Ground-state bootstrap of a soft mode with three components

On the whole of ℝ³, with ħ = 1, H = ½(p_x² + p_y² + p_z²) + V and
  V = 3(x² + y² + z²) − (x² + y² + z²)² + 0.25(x²y² + x²z² + y²z²) + 0.5(x² + y² + z²)³.
Bound the ground energy E₀ on both sides.

Bounds, including derived ones, are rounded outwards (lower ones down, upper ones up). Widths and growth factors come from the printed numbers, and keep two significant digits.

Expanded, V = 0.5x⁶ + 1.5x⁴y² + 1.5x⁴z² + 1.5x²y⁴ + 3x²y²z² + 1.5x²z⁴ + 0.5y⁶ + 1.5y⁴z² + 1.5y²z⁴ + 0.5z⁶ − x⁴ − 1.75x²y² − 1.75x²z² − y⁴ − 1.75y²z² − z⁴ + 3x² + 3y² + 3z². The ground state is invariant under z → −z, y → −y, x → −x, (y, z) → (z, y) and (x, y) → (y, x). The partial derivatives of V are
  V_x = 3x⁵ + 6x³y² + 6x³z² + 3xy⁴ + 6xy²z² + 3xz⁴ − 4x³ − 3.5xy² − 3.5xz² + 6x
  V_y = 3x⁴y + 6x²y³ + 6x²yz² + 3y⁵ + 6y³z² + 3yz⁴ − 3.5x²y − 4y³ − 3.5yz² + 6y
  V_z = 3x⁴z + 6x²y²z + 6x²z³ + 3y⁴z + 6y²z³ + 3z⁵ − 3.5x²z − 3.5y²z − 4z³ + 6z
Stationarity, ⟨[H, O]⟩ = 0, gives
  O = xp_x: ⟨p_x²⟩ = 3⟨x⁶⟩ + 6⟨x⁴y²⟩ + 6⟨x⁴z²⟩ + 3⟨x²y⁴⟩ + 6⟨x²y²z²⟩ + 3⟨x²z⁴⟩ − 4⟨x⁴⟩ − 3.5⟨x²y²⟩ − 3.5⟨x²z²⟩ + 6⟨x²⟩
So E₀ = ⟨ε⟩, with ε = 2x⁶ + 6x⁴y² + 6x⁴z² + 6x²y⁴ + 12x²y²z² + 6x²z⁴ + 2y⁶ + 6y⁴z² + 6y²z⁴ + 2z⁶ − 3x⁴ − 5.25x²y² − 5.25x²z² − 3y⁴ − 5.25y²z² − 3z⁴ + 6x² + 6y² + 6z².

Every state has ⟨O†O⟩ ≥ 0, and the ground state also has ⟨O†[H, O]⟩ ≥ 0, as O cannot lower its energy. For O = ∂_x + W, with a polynomial W, these are ⟨P⟩ ≥ 0 and ⟨N⟩ ≥ 0, where
  P = xV_x + W² − W_x, N = ½V_xx − 2WV_x + 0.5|∇W|², and likewise in the other variables.

From below:
  O = ∂_x + 2.3x + 0.1xy² + 0.1xz²: P₁ = 3x⁶ + 6x⁴y² + 6x⁴z² + 3.01x²y⁴ + 6.02x²y²z² + 3.01x²z⁴ − 4x⁴ − 3.04x²y² − 3.04x²z² + 11.29x² − 0.1y² − 0.1z² − 2.3
  O = ∂_y + 2.3y + 0.1x²y + 0.1yz²: P₂ = 3.01x⁴y² + 6x²y⁴ + 6.02x²y²z² + 3y⁶ + 6y⁴z² + 3.01y²z⁴ − 3.04x²y² − 4y⁴ − 3.04y²z² − 0.1x² + 11.29y² − 0.1z² − 2.3
  O = ∂_z + 2.3z + 0.1x²z + 0.1y²z: P₃ = 3.01x⁴z² + 6.02x²y²z² + 6x²z⁴ + 3.01y⁴z² + 6y²z⁴ + 3z⁶ − 3.04x²z² − 3.04y²z² − 4z⁴ − 0.1x² − 0.1y² + 11.29z² − 2.3
  ε − 0.49P₁ − 0.49P₂ − 0.49P₃ = 0.53x⁶ + 1.5851x⁴y² + 1.5851x⁴z² + 1.5851x²y⁴ + 3.1506x²y²z² + 1.5851x²z⁴ + 0.53y⁶ + 1.5851y⁴z² + 1.5851y²z⁴ + 0.53z⁶ − 1.04x⁴ − 2.2708x²y² − 2.2708x²z² − 1.04y⁴ − 2.2708y²z² − 1.04z⁴ + 0.5659x² + 0.5659y² + 0.5659z² + 3.381
This equals 3.365 + Σ vᵀGv, where the positive pivots of G's Gaussian elimination show that it is a sum of squares:
  v = (y², 1), G = [0.094, −0.03405; −0.03405, 0.016], pivots ≈ 0.094, 0.0037
  v = (xz², xy², x³, x), G = [0.6251, 0.5103, 0.48005, −0.5674; 0.5103, 0.5071, 0.46355, −0.5194; 0.48005, 0.46355, 0.53, −0.52; −0.5674, −0.5194, −0.52, 0.5659], pivots ≈ 0.63, 0.091, 0.10, 8.6×10⁻⁴
  v = (yz², y³, x²y, y), G = [0.6591, 0.53905, 0.555, −0.6164; 0.53905, 0.53, 0.539, −0.567; 0.555, 0.539, 0.658, −0.616; −0.6164, −0.567, −0.616, 0.634], pivots ≈ 0.66, 0.089, 0.11, 7.2×10⁻⁴
  v = (z³, y²z, x²z, z), G = [0.53, 0.463, 0.48, −0.52; 0.463, 0.507, 0.51, −0.519; 0.48, 0.51, 0.625, −0.568; −0.52, −0.519, −0.568, 0.5659], pivots ≈ 0.53, 0.10, 0.11, 4.5×10⁻⁴
Hence E₀ ≥ 3.365.

From above:
  O = ∂_x + 2.9x: N₄ = −17.4x⁶ − 34.8x⁴y² − 34.8x⁴z² − 17.4x²y⁴ − 34.8x²y²z² − 17.4x²z⁴ + 30.7x⁴ + 29.3x²y² + 29.3x²z² + 1.5y⁴ + 3y²z² + 1.5z⁴ − 40.8x² − 1.75y² − 1.75z² + 7.205
  O = ∂_y + 2.9y: N₅ = −17.4x⁴y² − 34.8x²y⁴ − 34.8x²y²z² − 17.4y⁶ − 34.8y⁴z² − 17.4y²z⁴ + 1.5x⁴ + 29.3x²y² + 3x²z² + 30.7y⁴ + 29.3y²z² + 1.5z⁴ − 1.75x² − 40.8y² − 1.75z² + 7.205
  O = ∂_z + 2.9z: N₆ = −17.4x⁴z² − 34.8x²y²z² − 34.8x²z⁴ − 17.4y⁴z² − 34.8y²z⁴ − 17.4z⁶ + 1.5x⁴ + 3x²y² + 29.3x²z² + 1.5y⁴ + 29.3y²z² + 30.7z⁴ − 1.75x² − 1.75y² − 40.8z² + 7.205
  −ε − 0.18N₄ − 0.18N₅ − 0.18N₆ = 1.132x⁶ + 3.396x⁴y² + 3.396x⁴z² + 3.396x²y⁴ + 6.792x²y²z² + 3.396x²z⁴ + 1.132y⁶ + 3.396y⁴z² + 3.396y²z⁴ + 1.132z⁶ − 3.066x⁴ − 5.838x²y² − 5.838x²z² − 3.066y⁴ − 5.838y²z² − 3.066z⁴ + 1.974x² + 1.974y² + 1.974z² − 3.8907
This equals −4.05 + Σ vᵀGv:
  v = (z², y², x², 1), G = [0.078, 0.075, 0.075, −0.105; 0.075, 0.078, 0.075, −0.105; 0.075, 0.075, 0.078, −0.105; −0.105, −0.105, −0.105, 0.1593], pivots ≈ 0.078, 0.0059, 0.0045, 0.014
  v = (xz², xy², x³, x), G = [1.246, 1.132, 1.0755, −1.497; 1.132, 1.246, 1.0755, −1.497; 1.0755, 1.0755, 1.132, −1.572; −1.497, −1.497, −1.572, 2.184], pivots ≈ 1.2, 0.22, 0.16, 9.0×10⁻⁴
  v = (yz², y³, x²y, y), G = [1.246, 1.0755, 1.132, −1.497; 1.0755, 1.132, 1.075, −1.572; 1.132, 1.075, 1.245, −1.497; −1.497, −1.572, −1.497, 2.184], pivots ≈ 1.2, 0.20, 0.17, 8.9×10⁻⁴
  v = (z³, y²z, x²z, z), G = [1.132, 1.075, 1.075, −1.572; 1.075, 1.245, 1.132, −1.497; 1.075, 1.132, 1.245, −1.497; −1.572, −1.497, −1.497, 2.184], pivots ≈ 1.1, 0.22, 0.17, 8.7×10⁻⁴
Hence E₀ ≤ 4.05.

Give weight 1 to x, y and z and weight 3 to each momentum. Both conditions, for all O up to a total weight, and stationarity, for products of two such O, form a semidefinite program in the moments. Its least and greatest ⟨H⟩ bound E₀, and its duals are checked exactly. The width between the bounds is relative to the zero-point energy, E₀ − min V ≈ 3.51.

constraints | free moments | lower | upper | width | seconds
⟨V⟩ with position moments only | 6 | −0.0001 | none | — | 0.04
weight 3, without ⟨O†[H, O]⟩ ≥ 0 | 6 | 3.39 | none | — | 0.08
weight 3 (23 operators) | 8 | 3.39 | 3.92 | 0.15 | 0.1
weight 4 (47 operators) | 16 | 3.487 | 3.559 | 0.021 | 0.2
weight 5 (86 operators) | 26 | 3.50808 | 3.5120 | 0.0011 | 0.5
weight 6 (150 operators) | 40 | 3.508377 | 3.50851 | 3.8×10⁻⁵ | 1
weight 7 (249 operators) | 61 | 3.50840721 | 3.50840793 | 2.1×10⁻⁷ | 3

Trial states give E₀ ≤ 3.5154 (Hartree product) and E₀ ≤ 3.50840730 (24 oscillator states a variable). The bootstrap's upper bound passes the first at weight 5.

With constraints left out at weight 5, each bound's distance from the opposite end of the best interval, [3.50840721, 3.50840730], grows by the factor in brackets:

restriction | lower | upper
momenta appear in no product | 3.5010 (×23) | 3.89 (×110)
no O above weight 3 mixes variables | 3.453 (×170) | 3.71 (×56)
⟨O†O⟩ only without momenta | 3.01 (×1500) | 3.83 (×90)
⟨O†[H, O]⟩ ≥ 0 only to weight 4, stationarity kept | 3.50799 (×1.3) | 3.531 (×6.3)
⟨O†O⟩ only to weight 4 | 3.487 (×65) | 3.556 (×13)

The same constraints bound other means. The further columns are uncertified.

mean of | certified at weight 5 | a loose optimum at weight 3, without ⟨O†[H, O]⟩ ≥ 0 | Hartree product state
x² | [0.20283, 0.20334] | 0.22 | 0.20
x²y² | [0.03921, 0.03949] | 0.046 | 0.040
x⁴ | [0.11843, 0.11923] | 0.14 | 0.12
p_x² | [1.2383, 1.2401] | 1.16 | 1.25

The covariance of x² and y² is in [−0.00214, −0.00165], so they are anticorrelated. O = x − 0.04x³ − 0.05xy² − 0.05xz² has zero mean, ⟨O[H, O]⟩ ≤ 0.4575 and ⟨O²⟩ ≥ 0.1859, so E₁ − E₀ ≤ 2.462 (diagonalization gives 2.459). The variance of x is at least 0.202, so the dipole sum rule makes its polarizability at least 4 × 0.202² ≥ 0.163.